Ising model on the edge-centred cubic lattice, with J₁, J₂, J₃ and J₃″

The infinite edge-centred cubic lattice consists of the integer points (x, y, z) with no odd coordinate (type A) or one (type B), with metric R² = x² + y² + z². Each site has a spin σ = ±1, and H = Σ J σᵢσⱼ, counting each pair once, with couplings labelled by symmetry class.

class | R² | example | pairs per site
1 | 1 | (0,0,0) to (1,0,0), A–B | 3/2
2 | 2 | (1,0,0) to (0,1,0), B–B | 3
3 | 4 | (0,1,0) to (2,1,0), B–B, no site at its midpoint | 3/2
3″ | 4 | (−1,0,0) to (1,0,0), B–B, a site at its midpoint | 3/4

Bound the ground-state energy per site, E₀, for (J₁, J₂, J₃, J₃″) = (−8, 2, −4, 5), (3, 2, 1, −1), (3, 1, 1, −1) and (−5, 1, 2, 1).

With spatial averages C = ⟨σᵢσⱼ⟩, the energy per site is E = (3/2)J₁C₁ + 3J₂C₂ + (3/2)J₃C₃ + (3/4)J₃″C₃″. An inequality that holds in every state of a small cluster can be averaged over all the cluster's symmetry images. That makes it a linear constraint on these moments in any configuration, periodic or not. Below, a, b, c, … are the values on a cluster's sites, in order, and brackets give the classes of their pairs. Each step adds a constraint that the last optimum violates, and minimizes E again. The steps were picked from a wider search, with the final certificate known.

For (−8, 2, −4, 5), E = −12C₁ + 6C₂ − 6C₃ + (15/4)C₃″. Term by term, E ≥ −111/4 at the moments (C₁, C₂, C₃, C₃″) = (1, −1, 1, −1).
On the right triangle a (0,0,0), b (1,0,0), c (0,1,0) [ab, ac in class 1; bc in 2], ⟨(b+c−a)²⟩ = 3 − 4C₁ + 2C₂ ≥ 1, as the sum is odd, so L₁ = 1 − 2C₁ + C₂ ≥ 0. It was −2 at the last optimum; now linear programming gives E ≥ −63/4 at (1, 1, 1, −1).
On the straight row a (−1,0,0), b (0,0,0), c (1,0,0) [ab, bc in 1; ac in 3″], (a−b+c)² ≥ 1 gives L₂ = 1 − 2C₁ + C₃″ ≥ 0. It was −2, but (0, −1, 1, −1) still reaches −63/4.
On (1,0,0), (0,1,0), (0,0,1) [all pairs in class 2], (a+b+c)² ≥ 1 gives L₃ = 1 + 3C₂ ≥ 0. It was −2; now E ≥ −53/4 at (1/3, −1/3, 1, −1/3).
On the centred square a (0,−1,0), b (−1,0,0), c (0,0,0), d (1,0,0), e (0,1,0) [ac, bc, cd, ce in 1; ab, ad, be, de in 2; ae, bd in 3″], ⟨(a+b−c+d+e)²⟩ = 5 − 8C₁ + 8C₂ + 4C₃″ ≥ 1, so L₄ = 1 − 2C₁ + 2C₂ + C₃″ ≥ 0. It was −2/3; now E ≥ −12 at (1/2, 0, 1, 0).
On a (0,−1,0), b (−1,0,0), c (0,0,0), d (1,0,0), e (0,1,0), f (0,0,1) [ac, bc, cd, ce, cf in 1; ab, ad, af, be, bf, de, df, ef in 2; ae, bd in 3″], ⟨(a+b−2c+d+e+f)²⟩ = 9 − 20C₁ + 16C₂ + 4C₃″ ≥ 1, so L₅ = 2 − 5C₁ + 4C₂ + C₃″ ≥ 0. It was −1/2; now E ≥ −45/4 at (3/5, 1/5, 1, 1/5).
The certificate is E + 45/4 = (9/4)L₂ + (3/2)L₅ + 6(1 − C₃), in which no term is negative. From above, a search of periodic cells suggests σ = −1 only at (0,1,0), (0,0,1), (0,2,1), (0,1,2), with periods (2,0,0), (0,4,0), (0,0,4) (16-site cell). Per cell 8 of 24, 24 of 48, 0 of 24 and 8 of 12 pairs are antiparallel, and the moments are (1/3, 0, 1, −1/3), so E₀ = −45/4.
Relative to the ordering energy (a uniformly random configuration’s energy minus this one’s), 45/4, the gap went 147%, 40%, 40%, 18%, 6.7%, 0, and dropping one constraint reopens it to 40% (L₂) or 6.7% (L₅). The simpler choice of σ = +1 only where z ≡ 1 mod 4 (8-site cell) has moments (2/3, 1/3, 1, 1/3), so the certificate's nonzero term is L₅ = 1/3, and it lies (3/2)·(1/3) = 1/2 above the lower bound.

For (3, 2, 1, −1), E = (9/2)C₁ + 6C₂ + (3/2)C₃ − (3/4)C₃″. With L₁ to L₅, E ≥ −35/4 at (−1, −1/3, −1, 1).
On the sites of L₁, (a+b+c)² ≥ 1 gives L₆ = 1 + 2C₁ + C₂ ≥ 0. It was −4/3; now E ≥ −23/4 at (−1/3, −1/3, −1, 1).
On (1,0,0), (0,1,0), (2,1,0) [ab, ac in 2; bc in 3], (a+b+c)² ≥ 1 gives L₇ = 1 + 2C₂ + C₃ ≥ 0. It was −2/3; now E ≥ −19/4 at (−1/3, −1/3, −1/3, 1).
The certificate is E + 19/4 = (1/4)L₃ + (9/4)L₆ + (3/2)L₇ + (3/4)(1 − C₃″). Take σ = −1 only at (0,0,0), (0,2,0), (1,2,0), (0,0,1), (0,1,2), (1,2,2), (0,3,2), (0,0,3), with periods (2,0,2), (2,0,−2), (0,4,0) (16-site cell). Per cell 16 of 24, 32 of 48, 16 of 24 and 0 of 12 pairs are antiparallel, which matches the optimum, so E₀ = −19/4.
Relative to the ordering energy, 19/4, the gap went 84%, 21%, 0, and dropping one constraint reopens it to 8.1% (L₃), 63% (L₆) or 21% (L₇). For general couplings the multipliers are (4J₂ − J₁ − 4J₃)/4 on L₃, 3J₁/4 on L₆, 3J₃/2 on L₇ and −3J₃″/4 on (1 − C₃″). Varying J₃″ alone, the proof holds for J₃″ ≤ 0.

For (3, 1, 1, −1), E = (9/2)C₁ + 3C₂ + (3/2)C₃ − (3/4)C₃″. With L₁ to L₇, E ≥ −9/2 at (−1/2, 0, −1, 1).
The certificate is E + 9/2 = (9/4)L₆ + (3/8)L₇ + (9/8)(1 + C₃) + (3/4)(1 − C₃″). Take σ = −1 only at (0,0,0), (2,1,0), (1,2,0), (2,0,1), (0,2,1), (1,0,2), (0,1,2), with periods (2,2,2), (2,−2,2), (−2,2,2) (16-site cell). Per cell 18 of 24, 24 of 48, 24 of 24 and 0 of 12 pairs are antiparallel, which matches the optimum, so E₀ = −9/2.
Relative to the ordering energy, 9/2, dropping one constraint reopens the gap to 50% (L₆) or 5.6% (L₇). As C₁ = −1/2 + (1/2)L₆ − (1/4)L₇ + (1/4)(1 + C₃), any configuration within ε of E₀ has −1/2 − (2/3)ε ≤ C₁ ≤ −1/2 + (2/9)ε.

For (−5, 1, 2, 1), E = −(15/2)C₁ + 3C₂ + 3C₃ + (3/4)C₃″. With L₁ to L₇, E ≥ −27/4 at (1, 1, −1, 1).
On the sites of L₇, (b+c−a)² ≥ 1 gives L₈ = 1 − 2C₂ + C₃ ≥ 0. It was −2; now E ≥ −51/8 at (1/2, 0, −1, 1/2).
On the centred octahedron a (0,0,−1), b (0,−1,0), c (−1,0,0), d (0,0,0), e (1,0,0), f (0,1,0), g (0,0,1) [ad, bd, cd, de, df, dg in 1; ab, ac, ae, af, bc, be, bg, cf, cg, ef, eg, fg in 2; ag, bf, ce in 3″], ⟨(a+b+c−3d+e+f+g)²⟩ = 15 − 36C₁ + 24C₂ + 6C₃″ ≥ 1, so L₉ = 7 − 18C₁ + 12C₂ + 3C₃″ ≥ 0. It was −1/2; now E ≥ −25/4 at (1/2, 0, −1, 2/3).
On a (0,−1,0), b (0,0,0), c (1,0,0), d (2,0,0), e (0,1,0), f (2,1,0), g (0,0,1), k (2,0,1), add these lines, whose means follow the arrows:
  −2(ab + bc + bg + cd + df + dk) − 4be → −16C₁
  2(ce + cf + eg) + ag + cg + ck + fk → 10C₂
  2ef + gk → 3C₃
  2ae → 2C₃″
  2ad − 2bf → 0, in a further class 4, with R² = 5
  fg − ak → 0, in a further class 5, with R² = 6
Over 2⁸ states the least sum is −9, so L₁₀ = 9 − 16C₁ + 10C₂ + 3C₃ + 2C₃″ ≥ 0. It was −2/3; now E ≥ −6 at (1/2, 0, −1, 1).
The certificate is E + 6 = (3/4)L₁ + (3/4)L₈ + (3/8)L₁₀ + (9/8)(1 + C₃). Take σ = −1 only at (0,0,0), (1,0,0), (3,0,0), (0,1,0), (0,3,0), (0,0,1), (0,0,3), with periods (2,2,2), (2,−2,2), (−2,2,2) (16-site cell). Per cell 6 of 24, 24 of 48, 24 of 24 and 0 of 12 pairs are antiparallel, which matches the optimum, so E₀ = −6.
Relative to the ordering energy, 6, the gap went 13%, 6.3%, 4.2%, 0, and dropping one constraint reopens it to 13% (L₈) or 4.2% (L₁₀). Dropping just L₁ costs nothing. For general couplings the multipliers are (−3J₁ − 12J₃″)/4 on L₁, (3J₃″ − 3J₁ − 12J₂)/8 on L₈, 3J₃″/8 on L₁₀ and (3J₁ + 12J₂ + 12J₃ − 12J₃″)/8 on (1 + C₃). Varying J₂ alone, the proof holds for 1/4 ≤ J₂ ≤ 3/2.

The searches whose results were kept took 0.08 s, with candidate clusters and inequalities already listed.